Counting the levels of a Cornell potential with a Gaussian contact term for strangeonium

In the continuum in three dimensions, H = −2∇² + V(r), in GeV and GeV⁻¹, for two quarks of mass 0.5, with V(r) = −0.5/r + 0.18r + 0.2e^(−r²). For E = 3.5, 3 and 2.2, limit the number N(ℓ) of levels below E with angular momentum ℓ, and the total Σ(2ℓ + 1)N(ℓ).

Limits and their constants are rounded outwards to the digits shown (lower ones down, upper ones up), before being turned into whole counts. The tables' limits and the percentages come from the printed numbers.

In t = ln r, N(ℓ) counts the levels of −d²/dt² − q below −λ², where λ = ℓ + ½ and q = r²(E − V)/2. At E = 3.5, q = 0.01r(25 + 175r − 9r² − 10r e^(−r²)), which peaks at r ≈ 13 and vanishes at 19.6. As q ≤ 101.28 ≤ 10.5², only ℓ ≤ 9 can count (Hardy). Each nodal interval needs its own share of ∫q₊^p dt, where q₊ = max(q, 0) (Bargmann for p = 1, otherwise Glaser–Martin–Grosse–Thirring):
∫q₊ dt ≈ 115.104, times 1/2, gives N ≤ 57.56/λ
∫q₊² dt ≈ 7844.1, times 3/16, gives N ≤ 1471/λ³
∫q₊⁴ dt ≈ 5.5482×10⁷, times 945/8192, gives N ≤ 6401000/λ⁷
∫√q₊ dt ≈ 17.940, times 2/π, gives N ≤ 11.43, as V is monotonic (Calogero–Cohn)
Solvable wells in t, with y ∝ r^b, give both limits. Morse's c + A(2y − y²) has ⌈(√A − √(λ² − c))/|b| − ½⌉ levels. A negative count means none. Interval arithmetic proves:
(a) Aimed at ℓ = 0, y = (r/13)² allows q ≥ 100(2y − y²), so N ≥ ⌈4.500 − λ/2⌉.
(b) Aimed at ℓ = 0, y = (r/13)^(3/2) allows q ≤ 0.01 + 110(2y − y²), so N ≤ ⌈6.493 − 2√(λ² − 0.01)/3⌉.
The table has the three integral limits that depend on λ, which are to be rounded down, and the lettered ones, which are to be rounded up. Then come the range that all the limits prove, Calogero and Cohn's included, and the true N from a validated node count.
ℓ | p=1 | p=2 | p=4 | (a) | (b) | proved | N
0 | 115.2 | 11800 | 820000000 | 4.25 | 6.17 | 5–7 | 5
1 | 38.4 | 436 | 375000 | 3.75 | 5.50 | 4–6 | 5
2 | 23.1 | 94.2 | 10500 | 3.25 | 4.83 | 4–5 | 4
3 | 16.5 | 34.4 | 995 | 2.75 | 4.17 | 3–5 | 4
4 | 12.8 | 16.2 | 172 | 2.25 | 3.50 | 3–4 | 3
5 | 10.5 | 8.85 | 42.1 | 1.75 | 2.83 | 2–3 | 3
6 | 8.86 | 5.36 | 13.1 | 1.25 | 2.17 | 2–3 | 2
7 | 7.68 | 3.49 | 4.80 | 0.75 | 1.50 | 1–2 | 1
8 | 6.78 | 2.40 | 1.997 | 0.25 | 0.83 | 1 | 1
9 | 6.06 | 1.72 | 0.92 | −0.25 | 0.17 | 0 | 0
The total, 186, is bracketed by 5 + 12 + 20 + 21 + 27 + 22 + 26 + 15 + 17 = 165 and 7 + 18 + 25 + 35 + 36 + 33 + 39 + 30 + 17 = 240. For ℓ ≤ 9, Bargmann alone allows 1099, and all the integrals 490. Numerically, as λ rises from ½, N drops at λ ≈ 2.11, 3.92, 5.70, 7.46 and 9.20. These have Σλ ≈ 28.39 and Σλ³ ≈ 1449, which are 49% and 99% of their Lieb–Thirring limits, 57.56 and 1471.

At E = 3, q = 0.01r(25 + 150r − 9r² − 10r e^(−r²)), which peaks at r ≈ 11 and vanishes at 16.8. As q ≤ 64.52 ≤ 8.5², only ℓ ≤ 7 can count. The integrals are about 73.582, 3191.4, 9158300 and 14.432, so N ≤ 36.80/λ, 598.4/λ³, 1057000/λ⁷ and 9.19.
(a) Aimed at ℓ = 0, y = (r/11)² allows q ≥ 64(2y − y²), so N ≥ ⌈3.500 − λ/2⌉.
(b) Aimed at ℓ = 0, y = (r/11)^(3/2) allows q ≤ 0.01 + 66(2y − y²), so N ≤ ⌈4.917 − 2√(λ² − 0.01)/3⌉.
ℓ | p=1 | p=2 | p=4 | (a) | (b) | proved | N
0 | 73.6 | 4790 | 136000000 | 3.25 | 4.60 | 4–5 | 4
1 | 24.6 | 178 | 61900 | 2.75 | 3.92 | 3–4 | 4
2 | 14.8 | 38.3 | 1740 | 2.25 | 3.26 | 3–4 | 3
3 | 10.6 | 13.96 | 165 | 1.75 | 2.59 | 2–3 | 3
4 | 8.18 | 6.57 | 28.3 | 1.25 | 1.92 | 2 | 2
5 | 6.70 | 3.60 | 6.95 | 0.75 | 1.26 | 1–2 | 1
6 | 5.67 | 2.18 | 2.16 | 0.25 | 0.59 | 1 | 1
7 | 4.91 | 1.42 | 0.80 | −0.25 | −0.08 | 0 | 0
The total, 94, is bracketed by 4 + 9 + 15 + 14 + 18 + 11 + 13 = 84 and 5 + 12 + 20 + 21 + 18 + 22 + 13 = 111.

At E = 2.2, q = 0.01r(25 + 110r − 9r² − 10r e^(−r²)), which peaks at r ≈ 8.3 and vanishes at 12.4. As q ≤ 26.4 ≤ 5.5², only ℓ ≤ 4 can count. The integrals are about 30.4205, 538.31, 258320 and 9.4338, so N ≤ 15.22/λ, 101.0/λ³, 29800/λ⁷ and 6.01.
(a) Aimed at ℓ = 0, y = (r/8.3)² allows q ≥ 26(2y − y²), so N ≥ ⌈2.049 − λ/2⌉.
(b) Aimed at ℓ = 0, y = (r/8.3)^(3/2) allows q ≤ 0.01 + 27(2y − y²), so N ≤ ⌈2.965 − 2√(λ² − 0.01)/3⌉.
ℓ | p=1 | p=2 | p=4 | (a) | (b) | proved | N
0 | 30.5 | 808 | 3820000 | 1.79 | 2.64 | 2–3 | 3
1 | 10.2 | 29.93 | 1750 | 1.29 | 1.97 | 2 | 2
2 | 6.09 | 6.47 | 48.9 | 0.79 | 1.30 | 1–2 | 2
3 | 4.35 | 2.36 | 4.64 | 0.29 | 0.64 | 1 | 1
4 | 3.39 | 1.11 | 0.80 | −0.21 | −0.03 | 0 | 0
The total, 26, is bracketed by 2 + 6 + 5 + 7 = 20 and 3 + 6 + 10 + 7 = 26.